The order of the low levels of two electrons on four charges 3/2 (line, R = 1.5 bohr)

Two electrons move in the continuum around fixed point charges: X(1), X(2), X(3) and X(4) lie on a line in that order, with spacing R, where R = 1.5. In atomic units Ĥ = h₁ + h₂ + 1/r₁₂, with h = −∇²/2 − (3/2)/r_X(1) − (3/2)/r_X(2) − (3/2)/r_X(3) − (3/2)/r_X(4). Energies omit the Coulomb energy among the centres, 3·(9/4)/1.5 + 2·(9/4)/3 + (9/4)/4.5 = 6.5. The point group is D∞h, of whose rotations about the z axis only multiples of 45° are used to sort the states. Levels are numbered 1¹Σg⁺, 2¹Σg⁺, … in each sector. How much of their order can be proved?

Bounds are rounded outwards (lower ones down, upper ones up). Gaps come from the printed numbers.

The states of h below −0.89 are counted by the eigenvalues above 1 of its Birman–Schwinger kernel. Expanding that in 1540 Sturmians, with a bound on the rest, shows that eigenvalue number 27 is at most 0.973, so there are only 26: 6×σg + 4×σu + 3×πu + 2×πg + δg + δu + φu. Gaussian orbitals |i⟩ approximate those, and 2×σg + πg more allow for correlation. Bounds on their residuals prove h ≥ Σ eᵢ|i⟩⟨i| − 0.89(1 − P), where P projects on all 30. These are the main ones used below, with their radius about the centre of charge, their mean inverse distance from each kind of centre (which shows where they sit) and their e:

orbital | √⟨r²⟩ | ⟨1/r_X(1)⟩ | ⟨1/r_X(2)⟩ | e
1σg | 1.22 | 0.52 | 1.17 | −3.811
1σu | 1.76 | 0.72 | 0.91 | −3.308
2σg | 2.25 | 0.90 | 0.61 | −2.717
2σu | 2.22 | 0.78 | 0.83 | −2.259
1πu | 1.9 | 0.41 | 0.62 | −2.115
3σg | 2.5 | 0.36 | 0.52 | −1.703
1πg | 2.5 | 0.44 | 0.49 | −1.688
3σu | 3.3 | 0.41 | 0.36 | −1.355

Without repulsion a configuration has its bare energy, the sum of its e. A state with an electron outside P is only known to lie above −3.811 − 0.89 = −4.701, a ceiling on every bound from these orbitals. Bazley's projection restores part of the repulsion: by Cauchy–Schwarz, 1/r₁₂ is at least the operator that is (Q r₁₂ Q)⁻¹ on a set Q of configurations and 0 elsewhere, so that replacement lowers every level. Here Q holds all 900 products, and the true Ĥ in the same space gives upper bounds (31 s). Each gap is relative to the level's distance below the one-electron ion at −3.810.

level | leading configuration (uncertified) | its bare energy | lower | upper | gap
1¹Σg⁺ | (1σg)² 89% | −3.811 − 3.811 = −7.622 | −6.913 | −6.875 | 1.2%
1³Σu⁺ | 1σg 1σu 97% | −3.811 − 3.308 = −7.119 | −6.669 | −6.660 | 0.32%
1¹Σu⁺ | 1σg 1σu 88% | −3.811 − 3.308 = −7.119 | −6.374 | −6.323 | 2.0%
2¹Σg⁺ | (1σu)² 52% | −3.308 − 3.308 = −6.616 | −6.093 | −6.046 | 2.1%
1³Σg⁺ | 1σg 2σg 98% | −3.811 − 2.717 = −6.528 | −6.086 | −6.073 | 0.57%
3¹Σg⁺ | 1σg 2σg 58% | −3.811 − 2.717 = −6.528 | −5.873 | −5.810 | 3.2%
2³Σu⁺ | 1σu 2σg 69% | −3.308 − 2.717 = −6.025 | −5.657 | −5.639 | 0.98%
2¹Σu⁺ | 1σu 2σg 45% | −3.308 − 2.717 = −6.025 | −5.580 | −5.519 | 3.6%
3³Σu⁺ | 1σg 2σu 71% | −3.811 − 2.259 = −6.070 | −5.552 | −5.518 | 2.0%
1³Πu | 1σg 1πu 96% | −3.811 − 2.115 = −5.926 | −5.447 | −5.425 | 1.4%
1¹Πu | 1σg 1πu 92% | −3.811 − 2.115 = −5.926 | −5.385 | −5.340 | 2.9%
3¹Σu⁺ | 1σu 2σg 44% | −3.308 − 2.717 = −6.025 | −5.262 | −5.128 | 10%
4¹Σg⁺ | 1σg 3σg 52% | −3.811 − 1.703 = −5.514 | −5.132 | −5.116 | 1.2%
1¹Πg | 1σg 1πg 71% | −3.811 − 1.688 = −5.499 | −5.125 | −5.114 | 0.84%
2³Σg⁺ | 1σg 3σg 96% | −3.811 − 1.703 = −5.514 | −5.122 | −5.103 | 1.5%
3³Σg⁺ | 1σu 2σu 97% | −3.308 − 2.259 = −5.567 | −5.117 | −5.092 | 2.0%
1³Πg | 1σg 1πg 82% | −3.811 − 1.688 = −5.499 | −5.108 | −5.095 | 1.0%
5¹Σg⁺ | 1σg 3σg 39% | −3.811 − 1.703 = −5.514 | −5.062 | −5.008 | 4.5%
2³Πg | 1σu 1πu 82% | −3.308 − 2.115 = −5.423 | −4.958 | −4.938 | 1.8%
2¹Πg | 1σu 1πu 67% | −3.308 − 2.115 = −5.423 | −4.904 | −4.866 | 3.6%
4³Σu⁺ | 1σg 3σu 92% | −3.811 − 1.355 = −5.166 | −4.862 | −4.835 | 2.6%
4¹Σu⁺ | 1σg 3σu 89% | −3.811 − 1.355 = −5.166 | −4.860 | −4.826 | 3.3%

The same calculation puts every other level at −4.812 or above, so exactly 9·1 + 3·2 + 7·3 + 3·6 = 54 states lie lower, counting each level's spin and spatial degeneracy. The proved order is 1¹Σg⁺ < 1³Σu⁺ < 1¹Σu⁺ < {2¹Σg⁺, 1³Σg⁺} < 3¹Σg⁺ < 2³Σu⁺ < {2¹Σu⁺, 3³Σu⁺} < 1³Πu < 1¹Πu < {3¹Σu⁺, 4¹Σg⁺, 1¹Πg, 2³Σg⁺, 3³Σg⁺, 1³Πg} < 5¹Σg⁺ < 2³Πg < 2¹Πg < {4³Σu⁺, 4¹Σu⁺}, with chains of overlapping enclosures in braces. Within braces, 3¹Σu⁺ lies below 1¹Πg, 2³Σg⁺ and 3³Σg⁺; 4¹Σg⁺ and 1¹Πg lie below 1³Πg. Repulsion puts 2³Σu⁺ below 3³Σu⁺, although 1σu 2σg starts 0.045 above 1σg 2σu.

Separate Temple–Lehmann bounds with correlated Gaussians narrow 1¹Σg⁺ to [−6.8808953, −6.8808730], 1³Σu⁺ to [−6.6611541, −6.6611422] and 1¹Σu⁺ to [−6.3317859, −6.3317510].

Where one configuration makes up at least half of both a triplet and a singlet of the same symmetry, the best of these enclosures test Hund's rule. The means are those of the pure configuration in each spin:

configuration | levels | ⟨r₁₂⟩ | ⟨1/r₁₂⟩ | singlet − triplet | lower level
1σg 1σu | 1³Σu⁺, 1¹Σu⁺ | 2.40, 1.47 | 0.482, 0.931 | [0.3293563, 0.3294031] | triplet
1σg 2σg | 1³Σg⁺, 3¹Σg⁺ | 2.42, 2.26 | 0.476, 0.660 | [0.200, 0.276] | triplet
1σg 1πu | 1³Πu, 1¹Πu | 2.22, 1.97 | 0.527, 0.655 | [0.040, 0.107] | triplet
1σg 3σg | 2³Σg⁺, 4¹Σg⁺ | 2.66, 2.63 | 0.432, 0.491 | [−0.029, 0.006] | undecided
1σg 1πg | 1³Πg, 1¹Πg | 2.61, 2.58 | 0.450, 0.492 | [−0.030, −0.006] | singlet
1σu 1πu | 2³Πg, 2¹Πg | 2.43, 2.39 | 0.484, 0.538 | [0.034, 0.092] | triplet
1σg 3σu | 4³Σu⁺, 4¹Σu⁺ | 3.35, 3.34 | 0.347, 0.361 | [−0.025, 0.036] | undecided